Certified bond orders and spin densities of an octagonal bipyramid in the Hubbard model

The 10 sites have one orbital each, and the 24 bonds are 1–2–…–9, 1–8, 1–9, 1–10, 2–9, 2–10, 3–9, 3–10, 4–9, 4–10, 5–9, 5–10, 6–9, 6–10, 7–9, 7–10 and 8–10. The Hamiltonian is H = −t Σ hᵢⱼ + U Σ nᵢ↑nᵢ↓, where hᵢⱼ = Σσ (c†ᵢσ cⱼσ + h.c.) hops along a bond. Here t = 1 and U = 8, so energies are in units of t.

Consider the lowest state of this finite lattice model with nine electrons and total spin S = Sᶻ = 1/2, or the equal mixture if there are several. We bound its expectation values of nine local operators X, such as h₁₂, Sᶻ₉, n₁↑n₁↓ and S₁·S₂. A bond's order is ⟨hᵢⱼ⟩/2.

Bounds are rounded outwards (lower ones down, upper ones up, after a tiny safety margin that can shift even round values). Ratios and percentages come from the printed numbers.

The one-electron levels are −5.123, −1.414 (twice), 0 (three times), 1.414 (twice), 2 and 3.123, so nine free electrons leave an open shell, with three in the three orbitals at 0. A Lanczos vector of spin 1/2 over 52,920 determinants shows that the lowest doublet has ⟨H⟩ ≤ −8.4301, against −7.1188 for the best determinant found, a correlation energy of 1.3113. So that doublet's ⟨X⟩ lies between the least and greatest values over all moments that obey its ceiling on ⟨H⟩, make ⟨A†B⟩ a positive semidefinite matrix, and have ⟨A†Z⟩ = 0 for Z = Σnᵢ − 9 and the total Sᶻ − 1/2 and S⁺. They are also invariant under the 32 permutations of the sites that preserve H. A and B run over 1, cᵢσ, nᵢ, nᵢ↑nᵢ↓, cᵢ↑cᵢ↓ and the spins Sᵢ and the families below, together with adjoints, spin-rotated images and i ↔ j.

level | added | moments | ⟨H⟩ ≥ | room under the ceiling | room/correlation energy | seconds for all X
1 | nᵢ↓cᵢ↑ on the 10 sites | 95 | −10.3118 | 1.8817 | 143% | 1.4
2 | Sᶻᵢcⱼ↑ + S⁻ᵢcⱼ↓ on the 24 bonds; Sᶻᵢcₖ↑ + S⁻ᵢcₖ↓ on the 21 pairs i, k two bonds apart | 591 | −8.8187 | 0.3886 | 30% | 41
3 | nᵢcⱼ↑ on the 24 bonds; Sᶻᵢ(nⱼ↓ − ½)cⱼ↑ + S⁻ᵢ(nⱼ↑ − ½)cⱼ↓ on the 24 bonds; c†ᵢσ cⱼσ′ and cᵢσ cⱼσ′ on the 24 bonds; three-site density matrices, ρ ⪰ 0 on the 72 connected triples | 1819 | −8.6244 | 0.1943 | 15% | 500
4 | stationarity conditions, ⟨[H, A†B]⟩ = 0, true of any eigenstate, for A and B of the form cᵢ↑ or nᵢ↓cᵢ↑ | 1825 | −8.6229 | 0.1928 | 15% | 460

Each end of each interval on ⟨X⟩ has its own verified certificate.

X | level 1 | level 2 | level 3 | level 4 | symmetry-averaged trial state
h₁₂ | [0.23, 1.04] | [0.47, 0.83] | [0.524, 0.777] | [0.579, 0.722] | 0.641
h₁₉ | [0.21, 0.51] | [0.331, 0.469] | [0.364, 0.456] | [0.380, 0.433] | 0.413
h₁₂ − h₁₉ | [−0.26, 0.74] | [0.05, 0.44] | [0.106, 0.370] | [0.164, 0.318] | 0.228
Sᶻ₁ | [−0.025, 0.124] | [−0.020, 0.098] | [−0.015, 0.095] | [−0.013, 0.093] | −0.009
Sᶻ₉ | [−0.25, 0.35] | [−0.14, 0.33] | [−0.128, 0.308] | [−0.122, 0.301] | 0.286
n₁↑n₁↓ | [0.003, 0.102] | [0.016, 0.066] | [0.0228, 0.0589] | [0.0321, 0.0496] | 0.0392
n₉↑n₉↓ | [−0.01, 0.24] | [0.008, 0.113] | [0.018, 0.094] | [0.035, 0.075] | 0.050
S₁·S₂ | [−0.70, 0.50] | [−0.39, −0.11] | [−0.368, −0.192] | [−0.359, −0.194] | −0.314
S₁·S₉ | [−0.20, 0.01] | [−0.129, −0.015] | [−0.120, −0.023] | [−0.117, −0.025] | −0.033

Level 2 proves that ⟨h₁₂⟩ > ⟨h₁₉⟩. No level proves that the spin density on site 1 is negative, as in the trial state. Subtracting level 4's intervals of h₁₂ and h₁₉ would give [0.146, 0.342], 1.27 times as wide as bounding the difference itself. Stationarity narrows the intervals by 3% for Sᶻ₉ up to 52% for n₁↑n₁↓.

A worse trial state raises the ceiling. At level 3 the interval for h₁₉ then grows like this:

ceiling raised by | room | interval | width/√room
0 | 0.1943 | [0.364, 0.456] | 0.21
0.2 | 0.3943 | [0.338, 0.469] | 0.21
0.6 | 0.7943 | [0.294, 0.484] | 0.21
3 | 3.1943 | [0.080, 0.501] | 0.24

From the first row to the third, the width goes as the room to the power 0.52, near the ½ expected if the least energy at fixed ⟨X⟩ is quadratic in ⟨X⟩.